Where the heavier nuclei go in HeH₅⁶⁺ as a piece of the body-centred cubic lattice

Sites 1–6 are fixed at (0,1,1), (1,0,0), (2,1,1), (2,3,1), (3,0,0) and (3,2,2), in units of 1.8/√3. Arrangement I has He on 1; II has He on 2; III has He on 3; IV has He on 4; V has He on 5; VI has He on 6. The other sites hold protons. An electron in ℝ³ has H = −½Δ − Σ Zᵢ/rᵢ in atomic units, Zᵢ being the 6 charges and rᵢ its distances to them. How do I, II, III, IV, V and VI rank by the ground energy E, and by E + U with the nuclear repulsion U?

Bounds are rounded outwards (lower ones down, upper ones up). Differences and the percentage come from the printed bounds.

First, each one's point group, its repulsion, and the upper bound from an atomic orbital exp(−Zᵢrᵢ) on the best site:
I (C₁): U = 6/1.8 + 4/√4.32 + 3/√8.64 + 6/√11.88 + 1/3.6 is in [8.29700, 8.29701]. Site 1 feels the potential 1/1.8 + 1/2.08 + 1/2.94 + 2/3.45 ≈ 1.96, and gives E ≤ −3.95.
II (C₁): U = 7/1.8 + 4/√4.32 + 2/√8.64 + 5/√11.88 + 2/3.6 is in [8.50000, 8.50001]. Site 2 feels the potential 2/1.8 + 1/2.08 + 1/3.45 + 1/3.6 ≈ 2.16, and gives E ≤ −4.15.
III (C₁): U = 8/1.8 + 5/√4.32 + 2/√8.64 + 4/√11.88 + 1/3.6 is in [8.96877, 8.96878]. Site 3 feels the potential 3/1.8 + 2/2.08 ≈ 2.63, and gives E ≤ −4.62.
IV (C₁): U = 6/1.8 + 4/√4.32 + 3/√8.64 + 6/√11.88 + 1/3.6 is in [8.29700, 8.29701]. Site 4 feels the potential 1/1.8 + 1/2.08 + 1/2.94 + 2/3.45 ≈ 1.96, and gives E ≤ −3.95.
V (C₁): U = 6/1.8 + 4/√4.32 + 3/√8.64 + 6/√11.88 + 1/3.6 is in [8.29700, 8.29701]. Site 5 feels the potential 1/1.8 + 1/2.08 + 1/2.94 + 2/3.45 ≈ 1.96, and gives E ≤ −3.95.
VI (C₁): U = 7/1.8 + 3/√4.32 + 3/√8.64 + 5/√11.88 + 2/3.6 is in [8.35908, 8.35909]. Site 6 feels the potential 2/1.8 + 1/2.94 + 1/3.45 + 1/3.6 ≈ 2.02, and gives E ≤ −4.01.

By Lieb's monotonicity theorem, E can't fall if none of the 15 distances shrinks. No matching of equal nuclei does that for any two of I, II, III, IV, V and VI.

Write E = −k²/2. Relative to −½Δ + k²/2, each k/rᵢ has the eigenvalue 1/n on the nth shell of Sturmians (hydrogen orbitals with exponent k) about its site. Raising these to 1/(N+1) past shell N can only strengthen the attraction, and dropping them only weaken it, so finite matrices enclose E (Birman–Schwinger). The table has these enclosures, and how many of the 15 pairs they order.
N | I | II | III | IV | V | VI | by E | by E+U | time
2 | [−6.73, −2.47] | [−6.73, −2.61] | [−6.74, −2.76] | [−6.73, −2.46] | [−6.73, −2.48] | [−6.73, −2.53] | 0 | 0 | 0.2 s
4 | [−4.69, −3.48] | [−4.80, −3.65] | [−4.95, −4.09] | [−4.69, −3.47] | [−4.69, −3.50] | [−4.74, −3.52] | 0 | 0 | 0.3 s
6 | [−4.24, −3.84] | [−4.42, −4.02] | [−4.74, −4.51] | [−4.24, −3.83] | [−4.25, −3.87] | [−4.31, −3.89] | 5 | 0 | 0.9 s
8 | [−4.14, −3.95] | [−4.32, −4.14] | [−4.69, −4.58] | [−4.13, −3.94] | [−4.15, −3.97] | [−4.20, −4.01] | 6 | 0 | 5.1 s

N = 8 leaves open I/II, I/IV, I/V, I/VI, II/V, II/VI, IV/V, IV/VI, V/VI in E, and I/II, I/III, I/IV, I/V, I/VI, II/III, II/IV, II/V, II/VI, III/IV, III/V, III/VI, IV/V, IV/VI, V/VI in E + U. The ground state is invariant under its point group, and the same shells give a floor ρ under the second invariant level. So an invariant Gaussian trial function with variance σ² has Temple's E ≥ ⟨H⟩ − σ²/(ρ − ⟨H⟩).
I: 678 functions (28 s) give E ≤ ⟨H⟩ ≤ −4.058273 and σ² ≤ 0.000128; with ρ = −3.46, E(I) ≥ −4.058273 − 0.000128/0.598273 ≥ −4.05849.
II: 678 functions (28 s) give E ≤ ⟨H⟩ ≤ −4.249992 and σ² ≤ 0.000118; with ρ = −3.43, E(II) ≥ −4.249992 − 0.000118/0.819992 ≥ −4.25014.
III: 678 functions (27 s) give E ≤ ⟨H⟩ ≤ −4.639984 and σ² ≤ 0.000159; with ρ = −3.24, E(III) ≥ −4.639984 − 0.000159/1.399984 ≥ −4.64010.
IV: 678 functions (28 s) give E ≤ ⟨H⟩ ≤ −4.051092 and σ² ≤ 0.000126; with ρ = −3.47, E(IV) ≥ −4.051092 − 0.000126/0.581092 ≥ −4.05131.
V: 678 functions (30 s) give E ≤ ⟨H⟩ ≤ −4.071853 and σ² ≤ 0.000124; with ρ = −3.45, E(V) ≥ −4.071853 − 0.000124/0.621853 ≥ −4.07206.
VI: 678 functions (29 s) give E ≤ ⟨H⟩ ≤ −4.119990 and σ² ≤ 0.000132; with ρ = −3.45, E(VI) ≥ −4.119990 − 0.000132/0.66999 ≥ −4.12019.

With the best bounds above, the differences in E are II − III in [0.38984, 0.39011], VI − II in [0.12980, 0.13015], V − VI in [0.04793, 0.04834], I − V in [0.01336, 0.01379] and IV − I in [0.00696, 0.00740]. So III < II < VI < V < I < IV. The widest enclosure is 0.037% of the least difference between III and IV, 0.588674. The differences in E + U are I − V in [0.01335, 0.01380], VI − I in [0.00015, 0.00059], IV − VI in [0.00659, 0.00703], II − IV in [0.00394, 0.00433] and III − II in [0.07865, 0.07894]. So V < I < VI < IV < II < III. VI beats IV although its nuclei repel more.